The first electron miniband of a nonpolar ZnO/MgZnO superlattice with five layers in 10.5 nm

At zero in-plane momentum, an electron's envelope u(z) has H = −(d/dz) p (d/dz) + V, with p = (38.1/m) meV nm² for a relative mass m. These model layers repeat without end:

layer | material | d (nm) | V (meV) | m
1 | Mg0.3Zn0.7O | 0.8 | 420 | 0.3
2 | ZnO | 4 | 0 | 0.24
3 | Mg0.1Zn0.9O | 1 | 140 | 0.26
4 | Mg0.3Zn0.7O | 1.2 | 420 | 0.3
5 | ZnO | 3.5 | 0 | 0.24

Enclose miniband 1 for all Bloch vectors, in meV.

All bounds are rounded outwards (lower ones down, upper ones up). Widths, gaps and percentages come from the printed bounds.

A free (Neumann) cut lets u jump, so it can only lower the levels. A hard (Dirichlet) one forces u = 0, and can only raise them. Neither leaves any dependence on the Bloch vector. Cutting all five interfaces leaves boxes with levels V + p(jπ/d)², from j = 0 if free and j = 1 if hard. Here p ≈ 127, 158.75, 146.5, 127, 158.75 and pπ²/d² ≈ 1958, 97.9, 1446, 870, 128. Rounded outwards, the free levels start 0, 0 and the hard ones 98, 128.

Cutting through the middles of layers 1 and 4 leaves two wells.

between layers | lowest free levels ≥ | lowest hard levels ≤
1 and 4 | 40.9, 159.6 | 52.7, 204.9
4 and 1 | 52.7 | 78.4

Sorted, these put miniband 1 in [40.9, 52.7] and miniband 2 above 52.7, which doesn't separate them.

Each level is certified by a count. A layer's solution with end values u and w gives ⟨H − E⟩ = a(u² + w²) − 2buw, where q = √(|E − V|/p), a = pq cot qd and b = pq/sin qd (hyperbolic if E < V). Adding these forms gives an exact Schur complement, a cyclic matrix in which neighbouring interfaces couple by −b (the last by +b if u is antiperiodic). So the levels below E number Σ ⌊qd/π⌋, over layers with E > V, plus that matrix's negative pivots (Wittrick–Williams).

By Floquet theory the bottom of miniband 1 is the first periodic level. At E = 43.8, with p and q unrounded in the later columns:

layer | E − V | q | qd | a | b
1 | −376.2 | 1.7211 | 1.377 | 248.32 | 117.83
2 | 43.8 | 0.5253 | 2.101 | −48.89 | 96.66
3 | −96.2 | 0.8102 | 0.810 | 177.28 | 131.65
4 | −376.2 | 1.7211 | 2.065 | 225.72 | 56.33
5 | 43.8 | 0.5253 | 1.838 | −22.87 | 86.46

From the interface before layer 1, the diagonal is 225.45, 199.43, 128.39, 403.00, 202.85 and the corner entry −86.46. These rounded entries have pivots 225, 138, 60.6, 117, 4.5, of the same signs as the exact ones, so the count is 0 + 0 = 0 and the bottom is above 43.8.

The top of miniband 1 is the first antiperiodic level. At E = 45.4:

layer | E − V | q | qd | a | b
1 | −374.6 | 1.7174 | 1.374 | 247.97 | 117.97
2 | 45.4 | 0.5348 | 2.139 | −54.21 | 100.73
3 | −94.6 | 0.8035 | 0.803 | 176.79 | 131.88
4 | −374.6 | 1.7174 | 2.061 | 225.30 | 56.46
5 | 45.4 | 0.5348 | 1.872 | −26.35 | 88.89

From the interface before layer 1, the diagonal is 221.62, 193.76, 122.58, 402.09, 198.95 and the corner entry 88.89. These rounded entries have pivots 222, 131, 45.1, 16.5, −34.5, of the same signs as the exact ones, so the count is 0 + 1 = 1 and the top is below 45.4.

Bisecting on the same count gives the levels for each choice of cut:

cut at | bottom ≥ | top ≤ | excess over the last row's width | time
every interface | 0 | 98 | 6347% | –
every barrier | 40.9 | 52.7 | 676% | 0.2 s
middle of layer 1 only | 41.3 | 51.8 | 591% | 71 ms on average
middle of layer 2 only | 41.5 | 63.5 | 1347% | –
middle of layer 3 only | 32.8 | 52.6 | 1203% | –
middle of layer 4 only | 43.83 | 45.46 | 7.2% | –
middle of layer 5 only | 42.96 | 46.45 | 130% | –
no cut | 43.84 | 45.36 | – | 63 ms

The free cut in layer 1 loses about 2.5 at the bottom. Adding γu² just after it and subtracting γu² just before it changes nothing in the uncut crystal, but makes the bound 42.94 at γ = 34, 43.84 at γ = 69 and 20.29 at γ = 140 meV nm. These γ are chosen from the uncut crystal's edge state, as about half, once and twice its p(du/dz)/u ≈ 68.7 there.

With no cut, the bottom is also at most 43.85 and the top at least 45.35, so the width lies in [1.50, 1.52]. Miniband 2 starts in [65.01, 65.02], so the gap above lies in [19.65, 19.67].